Three lower bounds compared for a cosh-type well in four-dimensional hyperbolic space

(a) A particle in four-dimensional hyperbolic space of curvature −1 has H = −∇² + V with V = 4 cosh²r + 4 sech⁴r (ħ²/2m = 1), where r is the distance from a fixed point. E₀ is its lowest energy. Bound E₀ by a solvable potential, by a factorization and by Temple's inequality.
(b) As in (a), with V = 9 cosh²r + 4 sech⁴r.

Bounds are rounded outwards (lower ones down, upper ones up), and energy variances are rounded up. Gaps, percentages and ratios of misses come from the rounded numbers as printed.

(a) The ground state has no node, so work among radial states. Here ∇²ψ = ψ″ + 3ψ′ coth r, with weight sinh³r. Put y = sech²r ∈ (0, 1], so that y′ = −2y tanh r, tanh²r = 1 − y and V = 4/y + 4y².

The Pöschl–Teller potential V₀ = −12y has levels eₙ = 9/4 − (3/2 − 2n)² for n < 3/4, and a continuum from 9/4. Since
  y(V − V₀ − 15) = 4 − 15y + 12y² + 4y³ = (y − 1/2)²(16 + 4y) ≥ 0
min–max gives E₀ ≥ 15.

For real W(r), integrating ‖ψ′ + Wψ‖² by parts gives H = A†A + U, with A = d/dr + W and U = V + div W − W², where div W = W′ + 3W coth r. As A†A ≥ 0, E₀ ≥ inf U, and a number lies under U if the difference can be written with no negative term. With W = (a + by + ky²) tanh r, U = 4/y + 3a − a² + (a² − 2ab + a + b)y + (2ab − 2ak − b² + 3b − k + 4)y² + (2ak + b² − 2bk + 5k)y³ + (2bk − k²)y⁴ + k²y⁵, and inf U is largest near a = 6.28, b = −7.43 and k = 3.74. For W = (25/4 − 15y/2 + 4y²) tanh r,
  div W = 75/4 − 5y/4 − 53y²/2 + 20y³ and W² = 625/16 − 2125y/16 + 200y² − 665y³/4 + 76y⁴ − 16y⁵
  U = 4/y − 325/16 + 2105y/16 − 445y²/2 + 745y³/4 − 76y⁴ + 16y⁵
  y(U − 67/4) = 4 − 593y/16 + 2105y²/16 − 445y³/2 + 745y⁴/4 − 76y⁵ + 16y⁶ = (y − 2/3)²[(y − 1/3)²[16(y − 11/8)² + 332/9] + 8(y − 31/72)² + 19/1296] + 55/2916 + 11y/1296 ≥ 0
so E₀ ≥ 67/4 = 16.75.

Let E₁ be the next level in this sector. The Pöschl–Teller potential V₀ = −30y has levels eₙ = 9/4 − (7/2 − 2n)² for n < 7/4, and a continuum from 9/4. Since
  y(V − V₀ − 112/5) = 4 − 112y/5 + 30y² + 4y³ = (y − 1/3)²(2/3 + 4y) + 32(y − 7/20)² + 4/675 ≥ 0
min–max gives E₁ ≥ 112/5. If E₁ ≥ ρ, then (H − E₀)(H − ρ) ≥ 0, so a state of mean energy η < ρ and variance σ² gives Temple's bounds η − σ²/(ρ − η) ≤ E₀ ≤ η.

For ψ = φ = (sech r)^(9/2), (H + 27/4)ψ = (4/y + 99y/4 + 4y²)φ. Averaging over the normalized φ², ⟨yⁿ⁺¹⟩/⟨yⁿ⟩ = (n + 3)/(n + 5), so ⟨1/y²⟩ = 6, ⟨1/y⟩ = 2, ⟨y⟩ = 3/5, ⟨y²⟩ = 2/5, ⟨y³⟩ = 2/7 and ⟨y⁴⟩ = 3/14. Then
  (ψ, (H + 27/4)ψ) = ⟨4/y + 99y/4 + 4y²⟩ = 8 + 297/20 + 8/5 = 489/20
  ‖(H + 27/4)ψ‖² = ⟨16/y² + 198 + 32y + 9801y²/16 + 198y³ + 16y⁴⟩ = 96 + 198 + 96/5 + 9801/40 + 396/7 + 24/7 = 24729/40
so η = −27/4 + 489/20 = 177/10 and σ² = 24729/40 − (489/20)² = 8169/400. Thus E₀ ≥ 177/10 − (8169/400)/(112/5 − 177/10) = 25107/1880 > 13.35.

So 16.75 ≤ E₀ ≤ 17.70, a gap of 10% of the zero-point energy (9.51). Numerically (uncertified) E₀ ≈ 17.072. On the same scale the lower bounds 15.00, 16.75 and 13.35 miss it by 22%, 3.4% and 39%, and the upper by 6.6%. Here the factorization comes 2.072/0.322 ≈ 6.4 times closer than the solvable potential.

(b) Put y = sech²r ∈ (0, 1], so that y′ = −2y tanh r, tanh²r = 1 − y and V = 9/y + 4y².

The Pöschl–Teller potential V₀ = −20y has levels eₙ = 9/4 − (5/2 − 2n)² for n < 5/4, and a continuum from 9/4. Since
  y(V − V₀ − 85/3) = 9 − 85y/3 + 20y² + 4y³ = 4y(y − 1/2)² + 24(y − 11/18)² + 1/27 ≥ 0
min–max gives E₀ ≥ −4 + 85/3 = 73/3.

With W = (a + by) tanh r, U = 9/y + 3a − a² + (a² − 2ab + a + b)y + (2ab − b² + 3b + 4)y² + b²y³, and inf U is largest near a = 6.27 and b = −3.05. For W = (25/4 − 3y) tanh r,
  div W = 75/4 + 13y/4 − 9y² and W² = 625/16 − 1225y/16 + 93y²/2 − 9y³
  U = 9/y − 325/16 + 1277y/16 − 103y²/2 + 9y³
  y(U − 103/4) = 9 − 737y/16 + 1277y²/16 − 103y³/2 + 9y⁴ = (y − 1/2)²[(1 − y)(67/2 − 9y) + 13/16] + (3/4)(y − 3/4)² ≥ 0
so E₀ ≥ 103/4 = 25.75.

The Pöschl–Teller potential V₀ = −42y has levels eₙ = 9/4 − (9/2 − 2n)² for n < 9/4, and a continuum from 9/4. Since
  y(V − V₀ − 119/3) = 9 − 119y/3 + 42y² + 4y³ = 4y(y − 1/2)² + 46(y − 61/138)² + 5/414 ≥ 0
min–max gives E₁ ≥ −4 + 119/3 = 107/3.

For ψ = φ = (sech r)^(11/2), (H + 55/4)ψ = (9/y + 143y/4 + 4y²)φ. Averaging over the normalized φ², ⟨yⁿ⁺¹⟩/⟨yⁿ⟩ = (n + 4)/(n + 6), so ⟨1/y²⟩ = 10/3, ⟨1/y⟩ = 5/3, ⟨y⟩ = 2/3, ⟨y²⟩ = 10/21, ⟨y³⟩ = 5/14 and ⟨y⁴⟩ = 5/18. Then
  (ψ, (H + 55/4)ψ) = ⟨9/y + 143y/4 + 4y²⟩ = 15 + 143/6 + 40/21 = 1711/42
  ‖(H + 55/4)ψ‖² = ⟨81/y² + 1287/2 + 72y + 20449y²/16 + 286y³ + 16y⁴⟩ = 270 + 1287/2 + 48 + 102245/168 + 715/7 + 40/9 = 845051/504
so η = −55/4 + 1711/42 = 2267/84 and σ² = 845051/504 − (1711/42)² < 17.1. Thus E₀ ≥ 2267/84 − 17.1/(107/3 − 2267/84) = 94567/3780 > 25.01.

So 25.75 ≤ E₀ ≤ 26.99, a gap of 9.2% of the zero-point energy (13.5). Numerically (uncertified) E₀ ≈ 26.526. On the same scale the lower bounds 24.33, 25.75 and 25.01 miss it by 16%, 5.7% and 11%, and the upper by 3.4%. Here the factorization comes 1.516/0.776 ≈ 2.0 times closer than Temple's inequality.